The vorticity at which a superconducting ring nucleates in a non-uniform field

The linearized Ginzburg–Landau operator H = (−i∇ − A)² acts on the continuum ring 1/3 < r < 1, with ψ = 0 at r = 1/3 and ∂ψ/∂r = 0 at r = 1. The field is B = 8 − 16r², in the hole too, plus a line of 0.5 flux quanta at the centre, so A_φ = 0.5/r + 4r − 4r³. Which angular factor e^(imφ) has the lowest level E, and what is E?

Bounds are rounded outwards (lower ones down, upper ones up). Gaps come from the printed numbers.

The enclosed flux is Φ = 0.5 + 4r² − 4r⁴ quanta, and sector m has the potential (m − Φ)²/r². Since 0.5 ≤ Φ ≤ 1.5, any m < 0 or m > 2 has a higher potential everywhere than the nearer of those two, and can't be lowest. Put r = 1/3 + (2/3)x and call the radial function f(x). For f > 0 obeying the boundary conditions, a sector's lowest level lies within the range of Hf/f (Barta). When its numerator and denominator are expanded in x^j(1 − x)^(n − j), with n the larger degree, Hf/f is a weighted mean of the ratios of their coefficients. Numerical solutions suggest separating the sectors at 4.2.

m = 1: Hf = [−(6561 + 26244x + 26244x²)f″ − (13122 + 26244x)f′ + (289 − 7616x + 46912x² + 51712x³ − 101120x⁴ − 106496x⁵ + 40960x⁶ + 65536x⁷ + 16384x⁸)f]/(2916 + 11664x + 11664x²), with f′(1) = 0.
  f = x(12 − 12x + 13x² − 21x³ + 29x⁴ − 27x⁵ + 14x⁶ − 3x⁷), f′ = 12 − 24x + 39x² − 84x³ + 145x⁴ − 162x⁵ + 98x⁶ − 24x⁷,
  Hf/f = (121566 + 259434x + 1497901x² − 3039293x³ − 557175x⁴ + 9287913x⁵ − 12340378x⁶ + 6198365x⁷ − 1470016x⁸ + 20288x⁹ + 1329152x¹⁰ − 737024x¹¹ − 401408x¹² + 352256x¹³ + 32768x¹⁴ − 49152x¹⁵)/(34992 + 104976x + 37908x² − 49572x³ − 8748x⁴ + 14580x⁵ + 64152x⁶ − 160380x⁷ + 128304x⁸ − 34992x⁹).
The ratios are 121566/34992 ≈ 3.47, 2082924/629856 ≈ 3.31, 17894407/5181732 ≈ 3.45, 95354444/25917408 ≈ 3.68, 340179153/88328556 ≈ 3.85, 855721468/217650240 ≈ 3.93, 1580073580/401224104 ≈ 3.94, 2205863237/564295572 ≈ 3.91, 2370477864/611257752 ≈ 3.88, 1969349040/510404976 ≈ 3.86, 1251068679/325988388 ≈ 3.84, 592534602/156408408 ≈ 3.79, 201531321/54572940 ≈ 3.69, 46679328/13075344 ≈ 3.57, 6792822/1924560 ≈ 3.53, 505197/131220 ≈ 3.85, all below 4.2.

m = 0: Hf = [−(6561 + 26244x + 26244x²)f″ − (13122 + 26244x)f′ + (21025 + 64960x + 78016x² − 31232x³ − 142592x⁴ − 106496x⁵ + 40960x⁶ + 65536x⁷ + 16384x⁸)f]/(2916 + 11664x + 11664x²).
  f = x(2 − 2x + 2x² − x³), f′ = 2 − 4x + 6x² − 4x³,
  Hf/f = (68294 − 17106x − 36814x² + 310303x³ − 131648x⁴ − 68288x⁵ + 40960x⁶ − 21248x⁷ + 90112x⁸ + 57344x⁹ − 32768x¹⁰ − 16384x¹¹)/(5832 + 17496x + 5832x² − 2916x³ + 11664x⁴ − 11664x⁵).
The ratios are 68294/5832 ≈ 11.71, 734128/81648 ≈ 8.99, 3548296/501552 ≈ 7.07, 10477717/1799172 ≈ 5.82, 21509772/4222368 ≈ 5.09, 32565852/6846768 ≈ 4.76, 36846144/7849872 ≈ 4.69, 30578958/6362712 ≈ 4.81, 17941662/3563352 ≈ 5.04, 7170444/1306368 ≈ 5.49, 1872072/279936 ≈ 6.69, 242757/26244 ≈ 9.25, all above 4.2.

m = 2: Hf = [−(6561 + 26244x + 26244x²)f″ − (13122 + 26244x)f′ + (32041 − 80192x + 15808x² + 134656x³ − 59648x⁴ − 106496x⁵ + 40960x⁶ + 65536x⁷ + 16384x⁸)f]/(2916 + 11664x + 11664x²).
  f = x(7 − 7x + 12x² − 29x³ + 48x⁴ − 52x⁵ + 35x⁶ − 13x⁷ + 2x⁸), f′ = 7 − 14x + 36x² − 116x³ + 240x⁴ − 312x⁵ + 245x⁶ − 104x⁷ + 18x⁸,
  Hf/f = (119311 − 129531x + 2578644x² − 6990701x³ + 6590338x⁴ + 7425762x⁵ − 23021329x⁶ + 20861767x⁷ − 9221046x⁸ + 1820864x⁹ + 1993344x¹⁰ − 2141952x¹¹ + 77312x¹² + 696320x¹³ − 196608x¹⁴ − 81920x¹⁵ + 32768x¹⁶)/(20412 + 61236x + 34992x² − 26244x³ − 58320x⁴ + 69984x⁵ + 55404x⁶ − 236196x⁷ + 262440x⁸ − 128304x⁹ + 23328x¹⁰).
The ratios are 119311/20412 ≈ 5.85, 1779445/387828 ≈ 4.59, 14952999/3402972 ≈ 4.39, 82323720/18324144 ≈ 4.49, 308577244/67797000 ≈ 4.55, 824202189/182806956 ≈ 4.51, 1641967414/371848320 ≈ 4.42, 2529649005/582625548 ≈ 4.34, 3078679422/711369864 ≈ 4.33, 2971814931/679646700 ≈ 4.37, 2249398647/506704572 ≈ 4.44, 1306717110/291815784 ≈ 4.48, 567554688/127330056 ≈ 4.46, 178922115/40721940 ≈ 4.39, 39427236/9010440 ≈ 4.38, 5649021/1233468 ≈ 4.58, 413343/78732 ≈ 5.25, all above 4.2.

So the ground state has m = 1. Polynomials fitted to flatten Hf/f about the numerical energies, checked exactly, for it and for m = 2, which lies about 0.793 higher:
degree | E ≥ | E ≤ | m = 2 level ≥ | ≤ | E's gap/splitting | seconds
3 | 0 | 14 | 2 | 25 | 18 | 0.007
4 | 2.2 | 7.7 | 0 | 16 | 6.9 | 0.02
6 | 3.2 | 4.4 | 3.1 | 6.2 | 1.5 | 0.02
8 | 3.708 | 3.800 | 4.37 | 4.73 | 0.12 | 0.03
11 | 3.7509 | 3.7537 | 4.538 | 4.553 | 0.0035 | 0.04
15 | 3.752300 | 3.752322 | 4.54512 | 4.54527 | 2.8e-5 | 0.06
20 | 3.752311015 | 3.752311059 | 4.54519532 | 4.54519568 | 5.5e-8 | 0.1

The candidate sectors' lowest levels are about 6.280 (m = 0), 3.752 (m = 1) and 4.545 (m = 2).

The lowest sector as B is scaled, with the flux line fixed:
factor | m | lower | upper
0.3 | 1 | 3.6562 | 3.6563
0.55 | 1 | 3.5664 | 3.5665
0.85 | 1 | 3.6409 | 3.6410
1 | 1 | 3.7523 | 3.7524
1.1 | 1 | 3.8537 | 3.8538
So E is lower at factor 0.55 than at 0.3, although the field is stronger.